Quantum energy of a crystal with the L1₂ structure at T = 1/10

An infinite crystal has lattice vectors (2, 0, 0), (0, 2, 0) and (0, 0, 2), with A of mass 1 at (0, 0, 0) and B of mass 3 at (0, 1, 1), (1, 0, 1), (1, 1, 0). Each pair along a unit vector n has energy ½κ(n·(u − u′))² in its displacements, with κ = 4 at distance √2 and κ = 1 at distance 2. With ħ and Boltzmann's constant 1, bound W, the excess of the quantum over the classical mean energy per mode.

Bounds are rounded outwards (lower ones down, upper ones up), and the gaps between them come from the printed numbers.

W is the mean of g = T(y coth y − 1), y = 5√x, over the eigenvalues x = ω² of D, the matrix of force constants with each row divided by the mass of its site. As a sum of 2Tx/(x + ν²) over Matsubara frequencies ν, g(x) has derivatives of alternating sign. Since (a − b)² ≤ 2a² + 2b² for each spring, x is at most twice the highest ω² of one atom with the rest clamped, so x ≤ 36.

Site A has twelve springs of 4 to mass 3 and six springs of 1 to mass 1, so its own block of D has eigenvalues 18, 18, 18 and it adds to tr D² 3×18² + 12×16/3 + 6×1 = 1042.
Each of the three sites B has eight springs of 4 to mass 3, four springs of 4 to mass 1 and six springs of 1 to mass 3, so its own block of D has eigenvalues 6, 6, 6 and it adds to tr D² 3×6² + 8×16/9 + 4×16/3 + 6×1/9 = 1298/9.

For k = 0, 1, …, the moments mₖ = ⟨xᵏ⟩ begin 1, 9, 1106/9, 56966/27, 3235198/81, 191164522/243, 1277896484/81. The means of (36 − x)xᵏ begin 27, 1810/9, 62482/27, 2917130/81, 158236862/243, 1016077780/81.

A Gauss, Radau or Lobatto rule replaces the spectrum by a few weighted nodes with the same moments up to order K, fixing none, one or both ends of x's range as nodes. The others are the roots of a polynomial that is orthogonal under the weight which vanishes at those ends. The rule integrates a Hermite interpolant of g, whose remainder has one sign, so rules with a node at 0 give lower bounds and the others upper bounds.
K = 1: Lobatto gives (3/4) g(0) + (1/4) g(36), so W ≥ 0.725.
   Gauss gives g(9), so W ≤ 1.401.
K = 2: Radau gives (377/1106) g(0) + (729/1106) g(1106/81), so W ≥ 1.151.
   Radau gives 0.9457 g(1810/243) + (377/6938) g(36) ≈ 1.196 + 0.158, so W ≤ 1.354.
K = 3: Lobatto gives 0.2645 g(0) + 0.71357 g(11.507) + 0.02192 g(36) ≈ 0 + 1.1389 + 0.0636, so W ≥ 1.202.
   Gauss, from the roots of 3393x² − 81312x + 314846, gives 0.70925 g(4.8561) + 0.29075 g(19.109) ≈ 0.711 + 0.606, so W ≤ 1.317.
K = 4: Radau, from the roots of x² − 25.776x + 117.52, gives 0.071719 g(0) + 0.67674 g(5.918) + 0.25154 g(19.86) ≈ 0 + 0.755 + 0.535, so W ≥ 1.290.
   Radau, from the roots of x² − 23.0064x + 85.6551, gives 0.68668 g(4.6718) + 0.31063 g(18.335) + 0.002686 g(36) ≈ 0.6734 + 0.6340 + 0.0078, so W ≤ 1.316.

Gaps are relative to the last row's midpoint, W ≈ 1.31, and some odd K are skipped.
K | W ≥ | W ≤ | gap/W
5 | 1.294 | 1.312 | 1.4%
6 | 1.3022 | 1.3106 | 0.64%
7 | 1.3036 | 1.3097 | 0.47%
8 | 1.3066 | 1.3096 | 0.23%
10 | 1.3077 | 1.3091 | 0.11%
12 | 1.30827 | 1.30890 | 0.048%
These rules and 12 exact moments took 2 s. The Wigner–Kirkwood series begins with about 7.500 − 170.7 + 6977 − 330198 ≈ −323384, with growing terms. At K = 8, knowing only x ≤ 72 gives W ≤ 1.3096, and having no ceiling W ≤ 1.3097, which multiply the gap by 1.0 and 1.0.

Taking diagonal elements on A alone, with moments 1, 18, 1042/3, 61652/9, 3686306/27, 221993596/81, …, bounds its kinetic energy per coordinate: 1.044280 ≤ ⟨p²/2m⟩ ≤ 1.044376, where classically it is 1/20.